Five strictly correlated dipoles in a row of two model atoms

On a continuous line, the density ρ is a sum of normalized peaks, with weights 2 for exp(−1.5|x|) and 3 for exp(−|x − 5|). Pairs at distance d repel with w = 1/d³. V is the least mean repulsion of any plan, a joint distribution of the five positions with density ρ.

Bounds on the repulsion are rounded outwards (lower ones down, upper ones up), but the terms of a sum to the nearest. Gaps come from the printed numbers.

Let N(x) be the mean number to the left of x. For falling, convex w, Seidl's plan is optimal (Colombo, De Pascale and Di Marino): draw t uniformly from (0, 1), and put the dipoles where N(x) = t, t + 1, t + 2, t + 3 and t + 4. It keeps the count in every interval as steady as whole numbers allow. Here the dipoles' territories meet at x = −0.01, 1.84, 4.60 and 5.41.

To bound its energy, cut t into K equal slices. Since w is convex, a pair's mean repulsion in a slice is at least w at its mean distance (Jensen), and at most the chord of w there, drawn across all distances that the positions' ranges allow (w at the least, if they are unbounded). For K = 5, with the chords from unrounded positions:
t | ranges of the positions | mean positions | repulsion ≥ | ≤
0 to 0.2 | −∞ to −1.08, −0.01 to 0.14, 1.84 to 3.04, 4.60 to 4.78, 5.41 to 5.63 | −1.757, 0.064, 2.478, 4.689, 5.513 | 0.166 + 0.013 + 0.004 + 0.003 + 0.071 + 0.010 + 0.006 + 0.093 + 0.036 + 1.787 ≥ 2.18 | 3.71
0.2 to 0.4 | −1.08 to −0.62, 0.14 to 0.33, 3.04 to 3.69, 4.78 to 4.93, 5.63 to 5.92 | −0.826, 0.228, 3.395, 4.856, 5.766 | 0.854 + 0.013 + 0.005 + 0.003 + 0.031 + 0.010 + 0.006 + 0.321 + 0.075 + 1.327 ≥ 2.64 | 3.93
0.4 to 0.6 | −0.62 to −0.35, 0.33 to 0.58, 3.69 to 4.09, 4.93 to 5.07, 5.92 to 6.32 | −0.475, 0.445, 3.901, 5.000, 6.106 | 1.284 + 0.012 + 0.006 + 0.004 + 0.024 + 0.011 + 0.006 + 0.753 + 0.093 + 0.739 ≥ 2.93 | 4.28
0.6 to 0.8 | −0.35 to −0.16, 0.58 to 0.99, 4.09 to 4.37, 5.07 to 5.22, 6.32 to 7.02 | −0.248, 0.766, 4.237, 5.144, 6.629 | 0.959 + 0.011 + 0.006 + 0.003 + 0.024 + 0.012 + 0.005 + 1.340 + 0.073 + 0.305 ≥ 2.73 | 4.04
0.8 to 1 | −0.16 to −0.01, 0.99 to 1.84, 4.37 to 4.60, 5.22 to 5.41, 7.02 to ∞ | −0.079, 1.352, 4.488, 5.312, 8.015 | 0.341 + 0.010 + 0.006 + 0.002 + 0.032 + 0.016 + 0.003 + 1.787 + 0.023 + 0.051 ≥ 2.27 | 3.55

Averaging over the slices, with the last upper bound standing for V in gap/V:
K | V ≥ | V ≤ | gap/V | time
1 | 1.44 | no bound | – | <0.01 s
2 | 2.19 | 19.67 | 665% | 0.01 s
5 | 2.550 | 3.902 | 51% | 0.02 s
20 | 2.622 | 2.698 | 2.9% | 0.08 s
100 | 2.6268 | 2.6300 | 0.12% | 0.4 s
500 | 2.627063 | 2.627199 | 0.0052% | 2 s

The dual certificate is the Kantorovich potential u, whose slope at x is the leftward force from the other dipoles when one is at x. With u(−∞) = 0, uncertified and from unrounded positions:
x | ρ | N(x) | the others | u′ | u
−3 | 0.017 | 0.012 | 0.0, 1.9, 4.6, 5.4 | 0.04 | 0.05
−2 | 0.076 | 0.051 | 0.0, 2.2, 4.6, 5.5 | 0.19 | 0.14
−1 | 0.34 | 0.227 | 0.2, 3.1, 4.8, 5.7 | 1.66 | 0.79
0 | 1.5 | 1.010 | −3.1, 1.9, 4.6, 5.4 | 0.21 | 3.65
1 | 0.36 | 1.804 | −0.2, 4.4, 5.2, 7.0 | −1.67 | 0.87
2 | 0.15 | 2.025 | −2.5, 0.0, 4.6, 5.4 | −0.11 | 0.27
3 | 0.22 | 2.192 | −1.1, 0.1, 4.8, 5.6 | 0.31 | 0.35
4 | 0.56 | 2.549 | −0.4, 0.5, 5.0, 6.2 | 2.73 | 1.44
5 | 1.5 | 3.499 | −0.5, 0.4, 3.9, 6.1 | −0.04 | 6.25
6 | 0.55 | 4.448 | −0.5, 0.4, 3.8, 5.0 | −2.75 | 1.40
7 | 0.20 | 4.797 | −0.2, 1.0, 4.4, 5.2 | −0.37 | 0.27
8 | 0.075 | 4.925 | −0.1, 1.4, 4.5, 5.3 | −0.08 | 0.09
9 | 0.027 | 4.973 | 0.0, 1.7, 4.6, 5.4 | −0.03 | 0.04
10 | 0.010 | 4.990 | 0.0, 1.8, 4.6, 5.4 | −0.01 | 0.02

Moving the peaks, with their shapes fixed (K = 200):
centres | V ≥ | V ≤
0, 2.5 | 4.3604 | 4.3615
0, 3.75 | 2.96185 | 2.96269
0, 7.5 | 2.50127 | 2.50208
0, 10 | 2.48450 | 2.48532